A particle in a heptomino

· A B C
· D · ·
E F G ·

A to G are unit squares. Bound the lowest eigenvalue λ of the continuum −∇² in the lettered region, with ψ = 0 on its walls. How is the kinetic energy shared between the directions?

Bounds, including the ranges in percent, are rounded outwards (lower ones down, upper ones up). Gaps and those ranges come from the printed bounds.

Enlarging the region lowers λ, so the enclosing 4×3 box gives λ ≥ π²(1/16 + 1/9) ≥ 1.713. Rounding it into a disc of the same area 7 also lowers it (Faber–Krahn), so λ ≥ 2.4048²π/7 ≥ 2.595. Along a wall-to-wall chord of length ℓ, the kinetic energy is at least π²/ℓ² per unit probability. Summed over the axis-parallel chords through a point, 1/ℓ² is 1/9 + 1/9 = 2/9 in A and F; 1/9 + 1 = 10/9 in B, C, D, E and G. So λ ≥ 2π²/9 ≥ 2.193.

The inscribed 3×1 rectangle ABC gives λ ≤ 10π²/9 ≤ 10.97. A better trial state mixes the normalized ground states of three rectangles, each extended by zero: u₁ on ABC (3×1, level 10.97), u₂ on ADF (1×3, level 10.97) and u₃ on EFG (3×1, level 10.97). Where they overlap, (∫uᵢuⱼ, ∫∇uᵢ·∇uⱼ) is (0.128, 0.282) for u₁u₂; (0.256, 0.563) for u₂u₃. These are rounded to the safe side, and ψ = 4u₁ + 10u₂ + 9u₃ has ∫ψ² ≥ 253.32 and ∫|∇ψ|² ≤ 2284.99, so λ ≤ 9.021.

Hersch's method gives each shared edge its own number p, and adds p∫ψ² over that edge to the energy on one side and −p∫ψ² on the other, which changes nothing in total. Each square then separates into intervals with these Robin coefficients at their ends (∞ at walls), and λ is at least the lowest square's level. The table gives each interval's two coefficients and its ground state, with rounded constants and coordinates measured within the square, and adds up the exact levels, each rounded down.

square | x ends: ground state | y ends: ground state | level ≥
A | (∞, 1.6): sin(2.20x) | (0, ∞): cos(πy/2) | 4.83 + 2.46 = 7.29
B | (−1.6, 1.7): sinh(1.60(1−x) + 1.7) | (∞, ∞): sin(πy) | −2.55 + 9.86 = 7.31
C | (−1.7, ∞): sinh(1.55(1−x)) | (∞, ∞): sin(πy) | −2.42 + 9.86 = 7.44
D | (∞, ∞): sin(πx) | (−1.5, 0): cosh(1.62(1−y)) | 9.86 − 2.64 = 7.22
E | (∞, −1.7): sinh(1.55x) | (∞, ∞): sin(πy) | −2.42 + 9.86 = 7.44
F | (1.7, 1.7): cos(1.62x − 0.81) | (∞, 1.5): sin(2.17y) | 2.62 + 4.72 = 7.34
G | (−1.7, ∞): sinh(1.55(1−x)) | (∞, ∞): sin(πy) | −2.42 + 9.86 = 7.44

Hence λ ≥ 7.22, set by D. Subdividing tightens this. Each row below uses the optimal p on its grid for the lower bound, and Rayleigh–Ritz with piecewise biquadratic functions for the upper one. Graded parts grow as 1:3:5:… from both ends.

parts per side | numbers p | functions | lower | upper | gap/upper | time
1 | 6 | 13 | 7.34 | 8.27 | 11% | 10 ms
2 equal | 40 | 81 | 7.45 | 8.12 | 8.3% | 20 ms
4 equal | 192 | 385 | 7.71 | 8.05 | 4.2% | 30 ms
8 equal | 832 | 1665 | 7.86 | 8.02 | 2.0% | 0.1 s
8 graded | 832 | 1665 | 7.937 | 8.005 | 0.85% | 80 ms
16 graded | 3456 | 6913 | 7.982 | 8.003 | 0.26% | 0.4 s

The certificate's 7.22 closes 86% of the gap between Faber–Krahn's 2.595 and the upper bound 8.003.

Let T be the ground state's kinetic energy along the x axis. Multiplying that term by t is the same as dividing lengths along the axis by √t, and the new level is at most 8.003 + (t − 1)T.

t | lower | upper | hence
0.25 | 3.3278 | 3.3350 | T ≤ 6.24
0.64 | 6.205 | 6.229 | T ≤ 5.00
0.81 | 7.153 | 7.183 | T ≤ 4.48
1.21 | 8.643 | 8.679 | T ≥ 3.04
1.44 | 9.216 | 9.252 | T ≥ 2.75
4 | 13.072 | 13.103 | T ≥ 1.68

With 7.982 ≤ λ ≤ 8.003, T is 37% to 57% of λ along x (the best trial state has 46.4%).